The ground-state spin of Mn₁₃ as a ring of 13 with second-neighbour bonds

All 13 sites are Mn²⁺ (s = 5/2). H = Σ J Sᵢ·Sⱼ over 26 bonds (model values, cm⁻¹):
J = 3 on 1–2, 1–13, 2–3, 3–4, 4–5, 5–6, 6–7, 7–8, 8–9, 9–10, 10–11, 11–12, 12–13
J = 1 on 1–3, 1–12, 2–4, 2–13, 3–5, 4–6, 5–7, 6–8, 7–9, 8–10, 9–11, 10–12, 11–13
Without diagonalizing, which total spin from 1/2 to 65/2 has the least energy E(S)? M is the total Sᶻ.

Bounds are rounded outwards (lower ones down, upper ones up). Differences and the percentage come from the printed bounds.

Lieb–Mattis fails on the loop 1–2–3–1, with its 3 antiferromagnetic bonds. A best collinear state turns 2, 4, 6, 8, 10, 12 down and frustrates 12 bonds, for an energy −325 + 2×87.5 = −150 and |M| = 5/2. A matrix-product state certifies E(1/2) ≤ −215.75. Any sector with a lower bound above that is out.

Split H − 11.5M into solvable pieces and their symmetry images, whose minima add up to a lower bound. S(A) sums the spins on the sites A, and a ⊗ b → c gives the sizes of two spins and of their sum. M′ is a piece's own M:
  S₁·S₂ − 2M′ is least at 5/2 ⊗ 5/2 → 1: −7.75 − 2×1 = −9.75 [13 images]
  0.5 S(1,2,3)² − 2.5M′ is least at spin 3/2: 0.5×3.75 − 2.5×(3/2) = −1.875 [13 images]
Bonds in several pieces get their full J: 3×1 = 3 on 1–2 (and bonds equivalent by symmetry). The pieces' fields total 3×2.5 + 2×2 = 11.5 on every site. Subtract the squares' s(s+1) terms, 170.625. The sum is −13×9.75 − 13×1.875 − 170.625 = −321.75, so at M = S, E(S) ≥ −321.75 + 11.5S. That reaches −215.75 at S ≈ 9.22, and excludes S ≥ 19/2.

A moment bound minimizes ⟨H⟩ requiring only ⟨O†O⟩ ≥ 0 for spin polynomials O of a given degree (at degree 3, scalars and vectors on connected sites), and that S² acts as S(S+1) in the moments used. Optimality adds two facts about a sector's lowest state: ⟨[H, Sᵢ·Sⱼ×Sₖ]⟩ = 0, and ⟨[O, [H, O]]⟩ ≥ 0 for O = Σ c Sᵢ·Sⱼ. Certified bounds on E(S) (costs are for S = 1/2), with a dash where one wasn't run:
S | multiplets | degree 1 (6 moments, <0.1 s) ≥ | degree 2 (153, 0.1 s) ≥ | + optimality (153, 0.3 s) ≥ | + degree 3 (915, 3 s) ≥ | trial ≤
1/2 | 2.1×10⁷ | −241.37 | −217.47 | −217.35 | −216.67 | −215.75
3/2 | 4.0×10⁷ | −239.96 | −216.07 | −215.94 | −215.10 | −213.97
5/2 | 5.6×10⁷ | −237.60 | −213.71 | – | – | –
7/2 | 6.9×10⁷ | −234.30 | −210.35 | – | – | –
9/2 | 7.7×10⁷ | −230.06 | −205.85 | – | – | –
11/2 | 8.1×10⁷ | −224.88 | −200.27 | – | – | –
13/2 | 8.0×10⁷ | −218.75 | −193.66 | – | – | –
15/2 | 7.6×10⁷ | −211.69 | – | – | – | –
17/2 | 6.9×10⁷ | −203.68 | – | – | – | –
The spins not listed are already excluded.

Degree 1 removes S = 15/2 and 17/2; degree 2 removes S = 5/2 to 13/2; optimality removes none; degree 3 removes S = 3/2. E(1/2) is enclosed to 0.92 cm⁻¹ (0.43% of 215.75). So the ground state has S = 1/2, and not the collinear 5/2. The lowest level of another spin lies between −215.1 + 215.75 = 0.65 and −213.97 + 216.67 = 2.7 cm⁻¹ higher.

Uncertified, symmetrized ⟨Sᵢ·Sⱼ⟩ at S = 1/2 in the last relaxation (trial state in brackets), for one bond of each symmetry class: −6.58 (−6.70) on 1–2, 3.07 (3.52) on 1–3.